Model of an ion on sidebands of two modes with a Stark term: fourth level of a sector

A doublet (σz = ±1, σ₊ = σ₋† = |↑⟩⟨↓|) couples to untruncated oscillators a and b. In units of a's quantum,
H = a†a + 1.5b†b + σz − 0.25σz a†a + 0.4(a²σ₊ + a†²σ₋) + 0.2(b†σ₊ + bσ₋).
Enclose the fourth-lowest eigenvalue E among the states that H connects to |0,0,↓⟩ (no quanta in a, none in b).

Bounds are rounded outwards (lower ones down, upper ones up). Gaps and percentage errors come from the printed numbers.

a²σ₊ annihilates |0,0,↓⟩, and b†σ₊ and a†²σ₋ alternately generate |0,0,↓⟩, |0,1,↑⟩, |2,1,↓⟩, |2,2,↑⟩, |4,2,↓⟩, …. In this chain d(n) = ⟨n|H|n⟩ and β(n) = ⟨n−1|H|n⟩², counting sites from 0.
|2j,j,↓⟩: d(2j) = 2j + 1.5j − 1 + 0.25(2j) = 4j − 1, β(2j) = 0.16(2j)(2j−1).
|2j,j+1,↑⟩: d(2j+1) = 2j + 1.5(j+1) + 1 − 0.25(2j) = 3j + 2.5, β(2j+1) = 0.04(j+1).
Thus d = −1, 2.5, 3, 5.5, 7, 8.5, 11, 11.5, … and β = 0, 0.04, 0.32, 0.08, 1.92, 0.12, 4.8, 0.16, ….

For any weight q > 0, a link can lower the energy by at most qψ(n)² + (β/q)ψ(n−1)², by a completed square. So H ≥ diag R, with R(n) = d(n) − q(n) − β(n+1)/q(n+1) and q(0) = 0. For the tail, q(2j) = 0.5(2j) and q(2j+1) = 0.5(j+1) give
R(2j) = 4j − 1 − 0.5(2j) − 0.08 = 3j − 1.08,
R(2j+1) = 3j + 2.5 − 0.5(j+1) − 0.32(2j+1) = 1.86j + 1.68.
Beyond site 6, R(n) ≥ R(7) = 7.26 ≥ x = 4.701, so there the pivots of H − x, eliminated inwards by p(n) = d(n) − x − β(n+1)/p(n+1), are at least q(n). From q(7) = 2, rounding down:
p(6): 6.299 − 0.16/2 → 6.219
p(5): 3.799 − 4.8/6.219 → 3.027
p(4): 2.299 − 0.12/3.027 → 2.259
p(3): 0.799 − 1.92/2.259 → −0.051
p(2): −1.701 + 0.08/0.051 → −0.133
p(1): −2.201 + 0.32/0.133 → 0.205
p(0): −5.701 − 0.04/0.205 → −5.897
With three negative pivots, Sylvester's law of inertia allows at most three levels below x, so E ≥ 4.701.

Cutting the chain after site 6 can only raise each level (Ritz). At x = 4.703, rounding up:
p(6): 6.297 → 6.297
p(5): 3.797 − 4.8/6.297 → 3.035
p(4): 2.297 − 0.12/3.035 → 2.258
p(3): 0.797 − 1.92/2.258 → −0.053
p(2): −1.703 + 0.08/0.053 → −0.193
p(1): −2.203 + 0.32/0.193 → −0.544
p(0): −5.703 + 0.04/0.544 → −5.629
Four are negative, so E < 4.703.

Likewise, with more digits and enough sites to converge, for levels 1 to 5:
level | uncoupled | lower | upper
1 | −1 | −1.0117 | −1.0116
2 | 2.5 | 2.1322 | 2.1323
3 | 3 | 3.3374 | 3.3375
4 | 5.5 | 4.7014 | 4.7015
5 | 7 | 7.1304 | 7.1305
Levels 2 and 3 stay at least 1.20 apart.

Levels 3 to 5 have the mean spacing D ≈ 1.90. Each row is a separate certificate, whose pivots keep more digits than the worked ones.
last site kept | lower (pivots) | upper (chain cut there) | gap/D | time
3 | 4.59 | 5.54 | 0.50 | 3 ms
4 | 4.690 | 4.712 | 0.012 | 3 ms
5 | 4.6974 | 4.7036 | 0.0033 | 3 ms
6 | 4.701454 | 4.701489 | 1.8e-5 | 3 ms
7 | 4.7014733 | 4.7014783 | 2.6e-6 | 3 ms
8 | 4.701476801 | 4.701476815 | 7.4e-9 | 4 ms

The uncertified eigenvector's largest weights are 70.6% on |2,2,↑⟩, 26.6% on |4,2,↓⟩ and 2.3% on |2,1,↓⟩, with ⟨a†a⟩ ≈ 2.54, ⟨b†b⟩ ≈ 1.98 and ⟨σz⟩ ≈ 0.421. Second-order perturbation theory about site 3 gives 5.5 + 0.08/2.5 − 1.92/1.5 ≈ 4.252, which is too low by 24% of D.